Sum-rule bounds on the frontier π polarizability of 1,10-phenanthroline

1,10-Phenanthroline, C₁₂H₈N₂, has the SMILES c1cnc2c(c1)ccc1cccnc12, whose order numbers its heavy atoms. It is held planar, with these (y, z) in Å and their images under y → −y: C1 (3.48, 0.54), C2 (2.70, 1.71), N3 (1.38, 1.73), C4 (0.73, 0.54), C5 (1.42, −0.71), C6 (2.83, −0.68), C7 (0.68, −1.94). Hydrogens lie on the outer bisectors, with C–H = 1.09 Å. Ĥ is the Coulomb Hamiltonian of 8 of its 14 valence π electrons (86 electrons in all are frozen) in 9 orbitals: π₄² π₅² π₆² π₇² of Hartree–Fock (RHF) in 6-31G, and the lowest 5 of the 7 virtual π combinations closest to the STO-3G space. Its rounded integrals define a finite-basis problem, not the continuum one. Energies are in Eh, with totals counted from E(RHF) = −567.760 Eh. The Fock levels are π₄ −0.401 (19% each on C1 and C11), π₅ −0.390 (15% each on N13 and N3), π₆ −0.319 (18% each on C1 and C11), π₇ −0.303 (19% each on C7 and C8), π₈ 0.144 (15% each on C7 and C8), π₉ 0.150 (14% each on C1 and C11), π₁₀ 0.223 (16% each on C12 and C2), π₁₁ 0.260 (19% each on C14 and C4) and π₁₂ 0.326 (22% each on C7 and C8). Percentages are uncertified weights of orbitals on atoms and, below, of vectors in excitations i → a of the RHF determinant (only the largest are listed).

ψ is the lowest of 2676 ¹A₁ states (in C₂v). An excited state n, at ω above it, has strength s = |⟨n|Y|ψ⟩|², where Y sums the electrons' coordinates. Bound α_yy = 2Σs/ω, and likewise α_zz, in atomic units, from the sums m_k = Σsωᵏ, which are expectation values in ψ, and a sharp floor under ω. Bounds are rounded outwards. Widths are taken from the printed bounds; other table entries, intermediate steps and diagnostics use unrounded values.

Y takes ψ into 2616 excited ¹B₂ states, as 38% π₇ → π₈, 37% π₆ → π₉ and 10% π₅ → π₁₀. The lowest (68% π₇ → π₈) has ω ≥ Δ = 0.292. Both ψ and Δ come from an untimed diagonalization, and are then verified. The sums are m₀ = 15.2435, m₁ = 5.60443, m₂ = 2.17789 and m₃ = 0.931825. Putting every ω at Δ gives Unsöld's α_yy ≤ 2m₀/Δ = 30.487/0.292 ≈ 105. The mean is a₁ = m₁/m₀ = 0.36766, so by convexity α_yy ≥ 30.487/0.36766 ≈ 82.9. With the variance b₁² = m₂/m₀ − a₁² ≈ 0.00770, the worst case is a 2×2 matrix with elements a₁, b₁ and a* that has one level at Δ. That needs a* = 0.292 + 0.00770/(0.36766 − 0.292) ≈ 0.3938, so α_yy ≤ 30.487/(0.36766 − 0.00770/0.3938) ≈ 87.6. From m₃ the true element is a₂ ≈ 0.7495, and 30.487/(0.36766 − 0.00770/0.7495) ≈ 85.30 is a lower bound again. In general the sums through m_2k fix k Lanczos steps, and α_yy = 2m₀/(a₁ − b₁²/(a₂ − b₂²/…)). As the derivatives of 1/ω alternate in sign, this is too low when cut off after a_k (Gauss), and too high when closed by the a* that puts a pole at Δ (Radau):
k | a_k | b_k | a* | α_yy ≥ | ≤ | width/middle
1 | 0.3677 | 0.08774 | 0.3938 | 82.9 | 87.6 | 5.5%
2 | 0.7495 | 0.3005 | 0.5459 | 85.30 | 86.01 | 0.83%
3 | 0.9195 | 0.3994 | 0.7189 | 85.67 | 85.82 | 0.17%
4 | 1.266 | 0.4939 | 0.7376 | 85.746 | 85.778 | 0.037%
5 | 1.483 | 0.6373 | 0.8372 | 85.7588 | 85.7669 | 0.0094%

The 5 steps take 40 ms. At k = 2, Gauss puts the rounded strengths 14.55 at 0.348 and 0.70 at 0.769, and Radau 5.47 at 0.292, 9.56 at 0.398 and 0.21 at 0.973. The uncertified spectrum's main lines are 3.10 at 0.316 (25% π₆ → π₉), 7.51 at 0.346 (43% π₆ → π₉) and 1.77 at 0.450 (70% π₅ → π₁₀). Radau's pole at Δ gives 44% of its bound, but the real level only 8.6% of α_yy. The upper side has 34% of the unrounded slack. The oscillator strengths sum to 2m₁ = 11.2, against 8 active electrons, and Kirkwood's continuum formula 4m₀²/8 = 116.2 is no lower bound here: it exceeds the upper one.

Z takes ψ into 2675 excited ¹A₁ states, as 27% π₆ → π₈, 17% π₅ → π₁₁ and 16% π₇ → π₉. The lowest (43% π₆ → π₈) has ω ≥ Δ = 0.256. Here m₀ = 10.71, so α_zz ≤ 21.41/0.256 ≈ 83.7, and then:
k | a_k | b_k | a* | α_zz ≥ | ≤ | width/middle
1 | 0.4312 | 0.08958 | 0.3018 | 49.6 | 53.0 | 6.6%
2 | 0.6049 | 0.2462 | 0.4559 | 51.23 | 51.70 | 0.91%
3 | 0.9111 | 0.3746 | 0.5643 | 51.436 | 51.527 | 0.18%

By each table's last row, the difference α_yy − α_zz lies in [34.2318, 34.3309], and its sign is settled at k = 1. At a frequency ν < 0.292, 2/ω becomes 1/(ω − ν) + 1/(ω + ν). At k = 5, the ν² coefficient of α_yy lies in [720.8, 722.5], and α_yy(ν) in:
ν | k = 1 | k = 2 | k = 5
0.088 | [87.9, 94.6] | [91.0, 92.3] | [91.751, 91.778]
0.18 | [109, 130] | [115.7, 121.4] | [118.59, 118.93]
0.26 | [165, 330] | [190, 266] | [211, 227]